The quadrupole moment Θ_zz of BeCl⁺ from density matrices under an energy cap

BeCl⁺ has a bond of 1.73 Å, with z pointing from Be to Cl. Ĥ is the Coulomb Hamiltonian of 8 electrons (12 more are frozen) in 8 orbitals: 5σ² 6σ² 2π⁴ of Hartree–Fock (RHF) in cc-pVTZ, and the 4 virtual combinations closest to the ANO-RCC-MB space. Its rounded integrals define a finite-basis problem, not the continuum one. Energies are in mEh, with totals counted from E(RHF) = −473.876 Eh. The Fock levels are 5σ −1324 (81% on Cl), 6σ −788 (88% on Cl), 2π −704 (90% on Cl), 7σ −292 (98% on Be), 3π −140 (90% on Be) and 8σ 140 (71% on Be). Percentages are uncertified weights of orbitals on atoms and, below, of vectors in excitations i → a of the RHF determinant (only the largest are listed).

ψ is the lowest of 492 ¹A₁ states (in C₂v), and A is the quadrupole moment Θ_zz, ½Σq(3z² − r²) over all charges q, about the centre of nuclear charge (in ea₀²). Operators are projected on these states. Enclose ⟨A⟩ in ψ by semidefinite programs over the 352 elements of the one- and two-electron density matrices, given the electron number N, the spin S and an upper bound U on the energy. Bounds are rounded outwards. Widths are taken from the printed bounds; other table entries, intermediate steps and diagnostics use unrounded values.

The one-electron matrix of A has the rounded eigenvalues −18.01, −5.88 (×2), −2.37, −1.67, 0.18, 0.43 (×2), and the nuclei and frozen electrons add 16.70. Filling the unrounded ones from either end with 4 pairs gives A₋ = −47.6 ≤ A ≤ A₊ = 15.5. Shell by shell, RHF gives 16.698 (nuclei and frozen electrons) − 2×0.293 (5σ) − 2×2.059 (6σ) + 4×0.322 (2π) ≈ 13.28. Every state has ⟨O†O⟩ ≥ 0 for O ~ aa (D), a†a† (Q) and a†a (G), and ⟨O†O + OO†⟩ ≥ 0 for aaa (T1) and a†aa (T2). For O ~ a†a that keep its spin and spatial symmetry, the eigenstate ψ also obeys 8 Brillouin equations ⟨[Ĥ, O]⟩ = 0 (B) and, being the lowest, stability, ⟨[O†, [Ĥ, O]]⟩ ≥ 0 (St). So ⟨A⟩ lies between the extremes of A over all density matrices that pass these tests and have ⟨Ĥ⟩ ≤ U; no gap is needed. With U = −24.51, from full CI, verified dual solutions give these intervals, whose widths are in units of 0.460, the distance from RHF's 13.283 to the uncertified true 12.823:
conditions | largest block | seconds | energy ≥ | ⟨A⟩ | width
D and occupations ≤ 2 | 16 | 0.42 | −1603 | [−34.2, 15.5] | 110
DQ | 16 | 0.53 | −120 | [−6.0, 13.9] | 43
DQG | 24 | 1.3 | −25.6 | [12.41, 13.08] | 1.5
DQG + B | 24 | 1.3 | −25.6 | [12.55, 12.95] | 0.87
DQG + T1 + T2 | 160 | 33 | −24.563 | [12.74, 12.89] | 0.33
DQG + T1 + T2 + B | 160 | 33 | −24.563 | [12.781, 12.859] | 0.17

B removes 40% of the DQG width. It cannot raise the energy bound, since the relaxed set is closed under orbital rotations. T1 and T2 take the distance from that bound to U from 1.09 to 0.053, for which a square-root law predicts a width of 0.67×√(0.053/1.09) ≈ 0.15; it is 0.15. Keeping occupations between 0 and 2, DQG + B gives [11.8, 13.0] without D, [11.9, 13.1] without Q and [−5.4, 13.2] without G.

On states of this N and S, with the squares O†O sorted by O's spin, the DQG certificates read, with rounded multipliers, A − 12.41 ⪰ 0.196(U − Ĥ) + squares, whose mean in ψ includes 70% from singlet G, 11% from triplet G and 7.3% from triplet D; and 13.08 − A ⪰ 0.129(U − Ĥ) + squares, whose mean in ψ includes 71% from singlet G, 10% from triplet G and 6.1% from triplet D. DQG's extreme one-electron density matrices (uncertified) differ most in:
element | of A | at the minimum | in ψ | at the maximum
6σ–7σ | 0.9 | −0.086 | −0.028 | 0.007
2π–3π | 0.82 | −0.068 | −0.048 | −0.021
6σ–8σ | 0.49 | −0.031 | −0.011 | 0.012
5σ–7σ | 0.44 | −0.006 | 0.001 | 0.009
The minimum has |⟨[Ĥ, O]⟩| = 32 for the rotation of 6σ into 7σ, and a violated doublet T2 condition, led by a†(2π) a(6σ) a(3π). The maximum has |⟨[Ĥ, O]⟩| = 27 for the rotation of 2π into 3π, and a violated doublet T2 condition, led by a†(2π) a(6σ) a(3π).

Looser caps give these intervals, beside the extremes over genuine states under the same cap:
cap U | all ¹A₁ states (uncertified) | DQG | DQG + B | DQG + B + St
none | – | [−47.6, 15.5] | [−45.7, 13.4] | [−28.0, 13.3]
0 (RHF) | [10.3, 13.8] | [9.7, 13.9] | [10.1, 13.4] | [10.1, 13.3]
−22.9 (CISD) | [12.38, 13.17] | [12.1, 13.3] | [12.36, 13.04] | [12.36, 13.04]
−24.51 (full CI) | [12.795, 12.851] | [12.41, 13.08] | [12.55, 12.95] | [12.55, 12.95]

With no cap, B and St leave 65% of DQG's interval, and B alone 94%. The RHF value, 13.2829, is first excluded by DQG, and DQG + T1 + T2 + B proves that correlation in this space lowers ⟨A⟩ by 0.423 to 0.502 ea₀². ⟨A⟩ is positive, as DQG is the first to prove.